Exact dimer ground states of a spin-(3/2, 3/2, ½, ½) chain with two dimers per cell

Each cell n ∈ ℤ has spins aₙ, bₙ, cₙ and dₙ of lengths 3/2, 3/2, ½ and ½ (ħ = 1), in that order. With Tₙ = aₙ + bₙ and Uₙ = cₙ + dₙ,

H = D + λV, D = Σₙ [0.5 Tₙ² + Uₙ²], V = Σₙ [aₙ₊₁·Tₙ + aₙ·Uₙ + bₙ·Uₙ].

Singlets on these dimers have energy 0. Bracket the range −λ₋ ≤ λ ≤ λ₊ in which no state is lower.

Bounds are rounded outwards (lower ones down, upper ones up), but values after ≈ are rounded to the nearest. Percentages come from the printed bounds.

If C is a spin, or a sum of spins, outside a dimer of total spin T, and has length at most ℓ, then −r T²/2 ≤ C·T ≤ ℓ T²/2, with r = 1 for ℓ = ½ and ℓ + 1 otherwise, the triplet being the worst case. H ≥ 0 as long as each dimer's term in D pays for its terms in λV.

For λ > 0, the terms of V, grouped by dimer, obey aₙ₊₁·Tₙ ≥ −(5/2) Tₙ²/2 and (aₙ + bₙ)·Uₙ ≥ −4 Uₙ²/2, so λ₊ ≥ 2/5.

Any state with ⟨λV⟩ < 0 wins once |λ| > ⟨D⟩/|⟨V⟩|. Trial states that gained little or nothing are left out. As a product state that repeats every two cells, couple b₁ + c₂ (spin 2) with a₂ to total spin ½, pointing up, so that ⟨b₁·a₂⟩ = −27/8, ⟨a₂·c₂⟩ = −9/8, ⟨bᶻ₁⟩ = 3/4, ⟨cᶻ₂⟩ = 1/4 and ⟨aᶻ₂⟩ = −1/2; couple c₁ with d₁ to a singlet, so that ⟨c₁·d₁⟩ = −3/4; couple d₂ + a₃ (spin 2) with b₂ to total spin ½, pointing up, so that ⟨b₂·d₂⟩ = −9/8, ⟨b₂·a₃⟩ = −27/8, ⟨dᶻ₂⟩ = 1/4, ⟨aᶻ₃⟩ = 3/4 and ⟨bᶻ₂⟩ = −1/2. Per cell this has ⟨D⟩ = 159/32 and ⟨V⟩ = −5, so λ₊ ≤ 159/160 ≈ 0.9938. The best state of a finite run, with singlets elsewhere, gives λ₊ ≤ 0.7548 on a₁…b₂ (total spin 1). Matrix-product states of bond dimension χ give λ₊ ≤ 1.1897/1.7156 ≤ 0.6935 (χ = 4), 0.8277/1.4182 ≤ 0.5837 (χ = 8) and 0.6862/1.2536 ≤ 0.5474 (χ = 16). Sharing each term among its copies in a cluster, equally or optimally, gives these lower bounds on λ₊:

best cluster tried of each length | equal shares | optimized | short of 0.5474 by | time
a₁…a₂ | 0.3999 | 0.3999 | 27% | 0.03 s
a₁…b₂ | 0.377 | 0.422 | 23% | 0.07 s
a₁…c₂ | 0.377 | 0.422 | 23% | 0.1 s
a₁…d₂ | 0.377 | 0.422 | 23% | 0.8 s
c₁…c₃ | 0.377 | 0.422 | 23% | 3 s

So 0.422 ≤ λ₊ ≤ 0.5474. The lower bound comes from the row a₁…b₂, and the upper from the state with χ = 16, by separate certificates that are not printed.

For λ < 0, the terms of −V, grouped by dimer, obey −aₙ₊₁·Tₙ ≥ −(3/2) Tₙ²/2 and −(aₙ + bₙ)·Uₙ ≥ −3 Uₙ²/2, so λ₋ ≥ 2/3.

As a product state that repeats every cell, point a₁, b₁, c₁, d₁ up. Per cell this has ⟨D⟩ = 8 and ⟨V⟩ = 15/2, so λ₋ ≤ 16/15 ≈ 1.0667. Finite runs give λ₋ ≤ 0.9615 on a₁…b₂ (total spin 1). Matrix-product states give λ₋ ≤ 0.9004/1.1437 ≤ 0.7873 (χ = 8), 0.62423/0.82314 ≤ 0.7584 (χ = 16) and 0.63489/0.84110 ≤ 0.7549 (χ = 32). The optimally weighted clusters tried, of up to 9 spins, add nothing visible to 2/3. So 2/3 ≤ λ₋ ≤ 0.7549. The upper bound comes from the state with χ = 32, by a separate certificate that is not printed.